Three Coulomb attractions of strengths 3, 2 and 3 between masses 1, 1 and 12

In the 3D continuum (ħ = 1), three particles with masses 1, 1 and 12 have
H = p₁²/2 + p₂²/2 + p₃²/24 − 3/r₁₂ − 2/r₁₃ − 3/r₂₃.
E is the bottom of the spectrum at zero total momentum, with no exchange symmetry imposed.

Final and intermediate bounds are rounded outwards (lower ones down, upper ones up), with their coefficients rounded in the safe direction and the minima after the result to the nearest. Gaps come from the printed bounds.

1. Pairs. If the momentum k is conjugate to a separation r, then ak² − g/r is a hydrogen atom, so at least −g²/(4a). A sum of such terms is at least the sum of their minima. If each particle splits its kinetic energy equally among its pairs, they get a = 1/2, 13/48, 13/48, and E ≥ −(9/(1/2) + 4/(13/48) + 9/(13/48))/4 = −16.5.

2. Pairs at zero total momentum. Each of these momenta is conjugate to its pair's separation, and is squared using p₁ + p₂ + p₃ = 0:
k₁₂ = 0.58p₁ − 0.42p₂, k₁₂² = 0.58p₁² + 0.42p₂² − 0.2436p₃²
k₁₃ = 0.8p₁ − p₃/5, k₁₃² = 0.8p₁² − 0.16p₂² + p₃²/5
k₂₃ = 3p₂/4 − p₃/4, k₂₃² = −3p₁²/16 + 3p₂²/4 + p₃²/4
The kinetic energy is at least 0.545k₁₂² + 0.331k₁₃² + 0.432k₂₃², term by term:
p₁²: 0.58·0.545 + 0.8·0.331 − (3/16)·0.432 ≤ 1/2
p₂²: 0.42·0.545 − 0.16·0.331 + (3/4)·0.432 ≤ 1/2
p₃²: −0.2436·0.545 + 0.2·0.331 + (1/4)·0.432 ≤ 1/24
So E ≥ −(9/0.545 + 4/0.331 + 9/0.432)/4 ≥ −12.358.

3. Local energy. The positive ψ = exp(−3r₁₂/2 − 24r₁₃/13 − 36r₂₃/13) cancels every 1/r, and by Barta's inequality E is at least the least value of
Hψ/ψ = −9/4 − 24/13 − 54/13 − (36/13)·cos θ₁ − (54/13)·cos θ₂ − (72/169)·cos θ₃,
where θᵢ is the triangle's angle at i. With unit vectors eᵢ along the opposite sides, taken round the triangle, Σ wᵢ cos θᵢ = w₁w₂w₃(Σ 1/wᵢ² − |Σ eᵢ/wᵢ|²)/2. Here that vector's length is at least 169/72 − 13/54 − 13/36 ≥ 0, so the cosine terms are largest on a line with particle 3 in the middle, where they give 54/13 + 36/13 − 72/169 = 1098/169. So E ≥ −14.748.

4. A trial state. Any state's mean energy bounds E from above. Put r₁₂ = x + y, r₁₃ = x + z, r₂₃ = y + z, with volume r₁₂r₁₃r₂₃ dx dy dz. For the weight exp(−αx − βy − γz), let Π = αβγ. In units of 1/Π³, the overlap (the integral of 1) is 2(α + β + γ)(αβ + αγ + βγ) − 4Π, and the integral of 1/r₁₂ is 2α²β² + (α + β + γ)Π. By parts, ψ = e^(−F) has ⟨p²⟩ = ⟨∇²F⟩/2. Take ψ = exp(−r₁₂ − 2r₁₃ − 5r₂₃/2).
ψ² has (α, β, γ) = (6, 7, 9), Π = 378 and overlap 2·22·159 − 4·378 = 5484. 1/r₁₂ gives 2·42² + 8316 = 11844, 1/r₁₃ gives 2·54² + 8316 = 14148 and 1/r₂₃ gives 2·63² + 8316 = 16254.
Then p₁² gives 11844 + 2·14148 = 40140, p₂² gives 11844 + (5/2)·16254 = 52479 and p₃² gives 2·14148 + (5/2)·16254 = 68931. The kinetic energy is (1/2)·40140 + (1/2)·52479 + (1/24)·68931 = 393453/8 and the net attraction is 3·11844 + 2·14148 + 3·16254 = 112590.
Multiplying the exponents by λ gives ⟨H⟩ ≤ 8.96821λ² − 20.5306λ. At λ ≈ 1.145, E ≤ −20.5306²/(4·8.96821) ≤ −11.749.

Result: −12.358 ≤ E ≤ −11.749. Relative to the trial state's total binding, 11.749, the gaps are 40.4% (equal shares), 5.2% (tuned shares) and 25.5% (local energy). A large basis gives −11.803 (uncertified), 0.555 above the lower bound and 0.054 below the upper.

Since ⟨k²⟩ ≥ ⟨1/r⟩², step 2 also shows that the true ground state has Σ a(⟨1/r⟩ − g/(2a))² ≤ 12.358 − 11.749 = 0.609. Hence
⟨1/r₁₂⟩ lies within √(0.609/0.545) of 3/(2·0.545), so between 1.69 and 3.81; the trial state has 2.47.
⟨1/r₁₃⟩ lies within √(0.609/0.331) of 2/(2·0.331), so between 1.66 and 4.38; the trial state has 2.95.
⟨1/r₂₃⟩ lies within √(0.609/0.432) of 3/(2·0.432), so between 2.28 and 4.66; the trial state has 3.39.

Second case. Three particles with masses 1, 1 and 12 have
H = p₁²/2 + p₂²/2 + p₃²/24 − 3/r₁₂ − 2/r₁₃ − 4/r₂₃.

1. Pairs. If each particle splits its kinetic energy equally among its pairs, they get a = 1/2, 13/48, 13/48, and E ≥ −(9/(1/2) + 4/(13/48) + 16/(13/48))/4 = −597/26 ≥ −22.97.

2. Pairs at zero total momentum.
k₁₂ = 0.65p₁ − 0.35p₂, k₁₂² = 0.65p₁² + 0.35p₂² − 0.2275p₃²
k₁₃ = 0.8p₁ − p₃/5, k₁₃² = 0.8p₁² − 0.16p₂² + p₃²/5
k₂₃ = 0.78p₂ − 0.22p₃, k₂₃² = −0.1716p₁² + 0.78p₂² + 0.22p₃²
The kinetic energy is at least 0.527k₁₂² + 0.296k₁₃² + 0.465k₂₃², term by term:
p₁²: 0.65·0.527 + 0.8·0.296 − 0.1716·0.465 ≤ 1/2
p₂²: 0.35·0.527 − 0.16·0.296 + 0.78·0.465 ≤ 1/2
p₃²: −0.2275·0.527 + 0.2·0.296 + 0.22·0.465 ≤ 1/24
So E ≥ −(9/0.527 + 4/0.296 + 16/0.465)/4 ≥ −16.25.

3. Local energy. The positive ψ = exp(−3r₁₂/2 − 24r₁₃/13 − 48r₂₃/13) cancels every 1/r, and by Barta's inequality E is at least the least value of
Hψ/ψ = −9/4 − 24/13 − 96/13 − (36/13)·cos θ₁ − (72/13)·cos θ₂ − (96/169)·cos θ₃,
where θᵢ is the triangle's angle at i. With unit vectors eᵢ along the opposite sides, taken round the triangle, Σ wᵢ cos θᵢ = w₁w₂w₃(Σ 1/wᵢ² − |Σ eᵢ/wᵢ|²)/2. Here that vector's length is at least 169/96 − 13/72 − 13/36 ≥ 0, so the cosine terms are largest on a line with particle 3 in the middle, where they give 72/13 + 36/13 − 96/169 = 1308/169. So E ≥ −19.23.

4. A trial state. Take ψ = exp(−3r₁₂/2 − 7r₁₃/2 − 5r₂₃).
ψ² has (α, β, γ) = (10, 13, 17), Π = 2210 and overlap 2·40·521 − 4·2210 = 32840. 1/r₁₂ gives 2·130² + 88400 = 122200, 1/r₁₃ gives 2·170² + 88400 = 146200 and 1/r₂₃ gives 2·221² + 88400 = 186082.
Then p₁² gives (3/2)·122200 + (7/2)·146200 = 695000, p₂² gives (3/2)·122200 + 5·186082 = 1113710 and p₃² gives (7/2)·146200 + 5·186082 = 1442110. The kinetic energy is (1/2)·695000 + (1/2)·1113710 + (1/24)·1442110 = 11573315/12 and the net attraction is 3·122200 + 2·146200 + 4·186082 = 1403328.
Multiplying the exponents by λ gives ⟨H⟩ ≤ 29.368λ² − 42.732λ. At λ ≈ 0.7275, E ≤ −42.732²/(4·29.368) ≤ −15.54.

Result: −16.25 ≤ E ≤ −15.54. Relative to the trial state's total binding, 15.54, the gaps are 47.8% (equal shares), 4.6% (tuned shares) and 23.7% (local energy). A large basis gives −15.62 (uncertified).

In the trial state at λ = 0.7275, ⟨p₁²⟩ ≈ 11.201, ⟨p₂²⟩ ≈ 17.949 and ⟨p₃²⟩ ≈ 23.241. The pair terms of step 2 then average:
12: 0.527·8.2755 − 3·2.7071 ≈ −3.76, against the minimum −4.27
13: 0.296·10.737 − 2·3.2387 ≈ −3.30, against the minimum −3.38
23: 0.465·17.191 − 4·4.1222 ≈ −8.49, against the minimum −8.60